A Schur complement for the transverse-field Ising model on an open chain of four sites

The bonds ⟨ij⟩ are 1–2, 2–3, 3–4. With Pauli matrices, H = Σ J ZᵢZⱼ − Σ h Xᵢ. Enclose the lowest eigenvalue E₀ for
  (a) J = 2; h = 1 on sites 1, 4 and 3 elsewhere
  (b) J = 1 on 2–3 and −1 elsewhere; h = 1
  (c) J = −3; h = 2

Bounds, including intermediate ones, are rounded outwards (lower ones down, upper ones up). Percentages come from the rounded numbers as printed.

(a) No off-diagonal element is positive, so by Perron–Frobenius some ground state is nonnegative and has every symmetry. Up to the site permutation (1 4)(2 3), and flipping all spins, the amplitudes (with their weights) are ψ₁ on ↑↑↑↑ (2), ψ₂ on ↓↑↑↑ (4), ψ₃ on ↑↓↑↑ (4), ψ₄ on ↓↓↑↑ (2), ψ₅ on ↓↑↓↑ (2), ψ₆ on ↓↑↑↓ (2). The weight w counts the configurations that share an amplitude. H is symmetric for the squared norm Σ wψ², and ⟨H⟩ = Σ wψ(Hψ)/Σ wψ². On the amplitudes, H acts as
  (Hψ)₁ = 6ψ₁ − 2ψ₂ − 6ψ₃
  (Hψ)₂ = −ψ₁ + 2ψ₂ − 3ψ₄ − 3ψ₅ − ψ₆
  (Hψ)₃ = −3ψ₁ − 2ψ₃ − ψ₄ − ψ₅ − 3ψ₆
  (Hψ)₄ = −6ψ₂ − 2ψ₃ + 2ψ₄
  (Hψ)₅ = −6ψ₂ − 2ψ₃ − 6ψ₅
  (Hψ)₆ = −2ψ₂ − 6ψ₃ − 2ψ₆

Single out ψ₅, which has the lowest diagonal entry. Call its index a, and write Hₐₖ for the coefficient of ψₖ in (Hψ)ₐ. The block Q of the other amplitudes has no positive off-diagonal element. So for any positive vector u, it exceeds the diagonal matrix of the ratios dₖ = (Qu)ₖ/uₖ by a sum of squares. Eliminating those amplitudes then proves H ≥ E, if E is below every dₖ and Σₖ HₐₖHₖₐ/(dₖ − E) ≤ Hₐₐ − E. With u = (10, 16, 19, 12, 20) the ratios are −43/5, −17/8, −140/19, −55/6, −93/10, and E = −9.44 passes:
  18/(−17/8 + 9.44) + 2/(−140/19 + 9.44) ≤ 3.4262 ≤ −6 + 9.44 = 3.44.

For an upper bound, ψ = (4, 7, 8, 5, 17, 8) has Hψ = (−38, −64, −74, −48, −160, −78) and ⟨H⟩ = (−304 − 1792 − 2368 − 480 − 5440 − 1248)/(32 + 196 + 256 + 50 + 578 + 128) = −1454/155 ≤ −9.3806. Second-order perturbation theory, Hₐₐ − Σₖ HₐₖHₖₐ/(Hₖₖ − Hₐₐ), gives −6 − 9/4 − 1/2 = −8.75, provably too high.

Hence −9.44 ≤ E₀ ≤ −9.3806, a gap of 1.8% of the trial energy's depth below the best unsymmetrized configuration (at −6). Numerically (uncertified) E₀ ≈ −9.3831, so the lower bound has 96% of the slack.

(b) Now
  (Hψ)₁ = −ψ₁ − 2ψ₂ − 2ψ₃
  (Hψ)₂ = −ψ₁ + ψ₂ − ψ₄ − ψ₅ − ψ₆
  (Hψ)₃ = −ψ₁ − ψ₃ − ψ₄ − ψ₅ − ψ₆
  (Hψ)₄ = −2ψ₂ − 2ψ₃ − 3ψ₄
  (Hψ)₅ = −2ψ₂ − 2ψ₃ + ψ₅
  (Hψ)₆ = −2ψ₂ − 2ψ₃ + 3ψ₆

Single out ψ₄. With u = (3, 2, 3, 2, 2) the ratios are −13/3, −5/2, −10/3, −4, −2, and E = −5 passes:
  2/(−5/2 + 5) + 2/(−10/3 + 5) ≤ 2.0000 ≤ −3 + 5 = 2.

For an upper bound, ψ = (8, 6, 9, 17, 5, 4) has Hψ = (−38, −28, −43, −81, −25, −18) and ⟨H⟩ = (−608 − 672 − 1548 − 2754 − 250 − 144)/(128 + 144 + 324 + 578 + 50 + 32) = −747/157 ≤ −4.7579. Second-order perturbation theory gives −3 − 1/2 − 1 = −4.5, provably too high.

Hence −5 ≤ E₀ ≤ −4.7579, a gap of 14% of the trial energy's depth below the best unsymmetrized configuration (at −3). Numerically E₀ ≈ −4.7588, so the lower bound has over 99% of the slack.

(c) Now
  (Hψ)₁ = −9ψ₁ − 4ψ₂ − 4ψ₃
  (Hψ)₂ = −2ψ₁ − 3ψ₂ − 2ψ₄ − 2ψ₅ − 2ψ₆
  (Hψ)₃ = −2ψ₁ + 3ψ₃ − 2ψ₄ − 2ψ₅ − 2ψ₆
  (Hψ)₄ = −4ψ₂ − 4ψ₃ − 3ψ₄
  (Hψ)₅ = −4ψ₂ − 4ψ₃ + 9ψ₅
  (Hψ)₆ = −4ψ₂ − 4ψ₃ + 3ψ₆

Single out ψ₁. With u = (1, …, 1) the ratios are −9, −3, −11, 1, −5, and E = −12.37 passes:
  8/(−9 + 12.37) + 8/(−3 + 12.37) ≤ 3.2277 ≤ −9 + 12.37 = 3.37.

With u = (5, 3, 4, 2, 3) the ratios are −33/5, −3, −11, −7, −23/3, and E = −11.56 passes:
  8/(−33/5 + 11.56) + 8/(−3 + 11.56) ≤ 2.5475 ≤ −9 + 11.56 = 2.56.

For an upper bound, ψ = (18, 7, 4, 5, 2, 3) has Hψ = (−206, −77, −44, −59, −26, −35) and ⟨H⟩ = (−7416 − 2156 − 704 − 590 − 104 − 210)/(648 + 196 + 64 + 50 + 8 + 18) = −2795/246 ≤ −11.3617. Second-order perturbation theory gives −9 − 4/3 − 2/3 = −11, provably too high.

Hence −11.56 ≤ E₀ ≤ −11.3617, a gap of 8.4% of the trial energy's depth below the best unsymmetrized configuration (at −9). Numerically E₀ ≈ −11.3660, so the lower bound has 98% of the slack.